Pairing of 24 active nucleons in orbits of a spherical Nilsson potential: quasi-spin bounds

Above a frozen core, the model keeps four levels (2s1/2, 0h9/2, 0i13/2, 1f7/2) at ε = 0, 4, 4.8, 4.9 MeV, with room for Ω = 1, 5, 7, 4 time-reversed pairs. All 24 nucleons are paired (seniority 0). With p_j pairs in level j, and S₊ = Σ S_j₊ creating a pair in any state,
H = 8 p₂ + 9.6 p₃ + 9.8 p₄ − G S₊S₋, G = 0.3 MeV.
Bound the lowest energy E in this sector.

Bounds are rounded outwards (lower ones down, upper ones up), and the terms that go into them to the safe side. Gaps come from the printed numbers, unless stated otherwise.

The levels are quasi-spins 1/2, 5/2, 7/2, 2, with S_j₊S_j₋ = p_j(Ω_j − p_j + 1). The Fermi sea p = (1, 5, 6, 0) gives E ≤ 97.6 − 0.3·(1·1 + 5·1 + 6·2) = 92.2. The total quasi-spin is ≤ 17/2, so its Casimir gives S₊S₋ ≤ 12·6 = 72 and E ≥ 97.6 − 0.3·72 = 76. The state φ that attains 72 fills each level to 12/17, and has energy (12/17)·146.4 − 21.6 ≤ 81.75.

Pair vibrations (RPA). Close the lowest three levels, with 13 pairs and energy 107.2. Let b = S_j₋/√Ω_j above and S_j₊/√Ω_j below. Then b†b is at most the number of excitations and [b, b†] ≤ 1, so Bogoliubov's sum of squares for true bosons, if stable, still bounds H from below. Give the bosons the coupling 0.0087, and bound the other 0.2913 of G by the Casimir. The modes solve
1/z + 5/(z − 8) + 7/(z − 9.6) + 4/(9.8 − z) = 1/0.0087.
At z = 9.695 the left side is at most 0.11 + 2.95 + 73.69 + 38.10 < 1/0.0087, so this chemical potential is stable, and the roots below that are ≤ 0.009, 8.043 and 9.695. Their shifts from the closed levels give the zero-point energy, and the missing pair counts at the chemical potential, so E ≥ 107.2 − 9.695 − (0.009 − 0) − (8.043 − 8) − (9.695 − 9.6) − 0.2913·72 ≥ 76.38.

Cauchy–Schwarz. Here the hole ordering S₊S₋ = S₋S₊ + 7 does better. With weights w = 0.03, 0.27, 0.41, 0.29 of sum 1, S₋S₊ ≤ Σ S_j₋S_j₊/w_j, so H ≥ Σ f_j(p_j) − 2.1 with convex f_j:
f₁ = −(0.3/0.03)(p + 1)(1 − p), increments 10.00
f₂ = 8 p − (0.3/0.27)(p + 1)(5 − p), increments 4.67, 6.89, 9.11, 11.33, 13.56
f₃ = 9.6 p − (0.3/0.41)(p + 1)(7 − p), increments 5.94, 7.40, 8.87, 10.33, 11.80, 13.26, 14.72
f₄ = 9.8 p − (0.3/0.29)(p + 1)(4 − p), increments 7.73, 9.80, 11.87, 13.94
The 12 smallest increments end at 11.80 (next: 11.87) and give p = (1, 4, 5, 2), so E ≥ 0 + 26.444 + 39.219 + 13.393 − 2.1 ≥ 76.95.

Two-level pieces. Write H as a sum of three pieces, each with one step of the spectrum and a share of G, so that E is at least the sum of their minima. With q pairs above level k, a piece is tridiagonal in q, for two quasi-spins that Perron–Frobenius makes maximal.
k | piece | quasi-spins | q | lowest ≥
1 | 8 q − 0.108 S₊S₋ | 1/2, 8 | 11 to 12 | 80.684
2 | 1.6 q − 0.168 S₊S₋ | 3, 11/2 | 6 to 11 | −0.369
3 | 0.2 q − 0.024 S₊S₋ | 13/2, 2 | 0 to 4 | −1.237
Piece 1 has diagonal (80.764, 89.52) and off-diagonal −0.108·(√60). Shifted by −80.684, its pivots are 0.0800, 0.088 > 0.
Piece 2 has diagonal (2.544, 3.64, 5.408, 7.848, 10.96, 14.744) and off-diagonal −0.168·(√210, √320, 18, √240, √110). Shifted by 0.369, its pivots are 2.91, 1.97, 1.20, 0.612, 0.257, 3.0 > 0.
Piece 3 has diagonal (−0.576, −0.688, −0.704, −0.624, −0.448) and off-diagonal −0.024·(√96, √198, √240, √180). Shifted by 1.237, its pivots are 0.661, 0.465, 0.288, 0.133, 0.0086 > 0.
Summing all three, E ≥ 79.07.

Barta. No off-diagonal element of H is positive, so E is at least the least local energy Hψ/ψ of any ψ > 0. With the amplitude Π x_j^p_j on each placement of the 12 pairs, Hψ/ψ = Σ 2ε_j p_j − G[12 + (Σ p_j/x_j)(Σ (Ω_j − p_j) x_j)]. For x = 1, 0.4048, 0.2996, 0.2864, the five lowest of the 35 fillings p and the highest are
(1, 5, 2, 4): 98.4 − 0.3·(12 + 33.9939·1.498) ≥ 79.523
(1, 0, 7, 4): 106.4 − 0.3·(12 + 38.331·2.024) ≥ 79.525
(0, 1, 7, 4): 114.4 − 0.3·(12 + 39.8014·2.6192) ≥ 79.525
(1, 5, 3, 3): 98.2 − 0.3·(12 + 33.84·1.4848) ≥ 79.526
(1, 5, 4, 2): 98 − 0.3·(12 + 33.6862·1.4716) ≥ 79.528
(0, 5, 7, 0): 107.2 − 0.3·(12 + 35.7163·2.1456) ≥ 80.610
So E ≥ 79.523.

The projected BCS state (S₁₊ + 0.38 S₂₊ + 0.28 S₃₊ + 0.27 S₄₊)¹²|0⟩/12! has a squared norm of about 2.43×10⁻⁸, the t¹² coefficient of (1 + t) (1 + 0.1444 t)⁵ (1 + 0.0784 t)⁷ (1 + 0.0729 t)⁴. It has ⟨p⟩ ≈ 0.963, 3.92, 4.58, 2.54 and, from unrounded values, Σ 2ε_j⟨p_j⟩ ≤ 100.19449 and ⟨S₊S₋⟩ ≥ 68.42971, so E ≤ 100.19449 − 0.3·68.42971 ≤ 79.6656. Barta's least and greatest local energies Hψ/ψ for a converged ψ > 0 (35 components, 10 ms) give 79.6647 ≤ E ≤ 79.6648, with ⟨p⟩ ≈ 0.963, 3.93, 4.57, 2.53. That upper bound is a gain of 12.5352 MeV on the sea, of which this projected state misses 0.0064%.

The column G = 0.3 gives the gap from each lower bound above to 79.6648, as a share of that gain. The other two use their own gains, and retuned, unrounded bounds.
method | G = 0.075 | G = 0.3 | G = 1.2 | time
Casimir | 103% | 29% | 8.2% | <1 ms
bosons | 82% | 26% | 7.6% | 50 ms
Cauchy–Schwarz | 24% | 22% | 19% | 70 ms
two-level pieces | 15% | 4.7% | 0.55% | 20 ms
Barta | 6.4% | 1.1% | 0.11% | 20 ms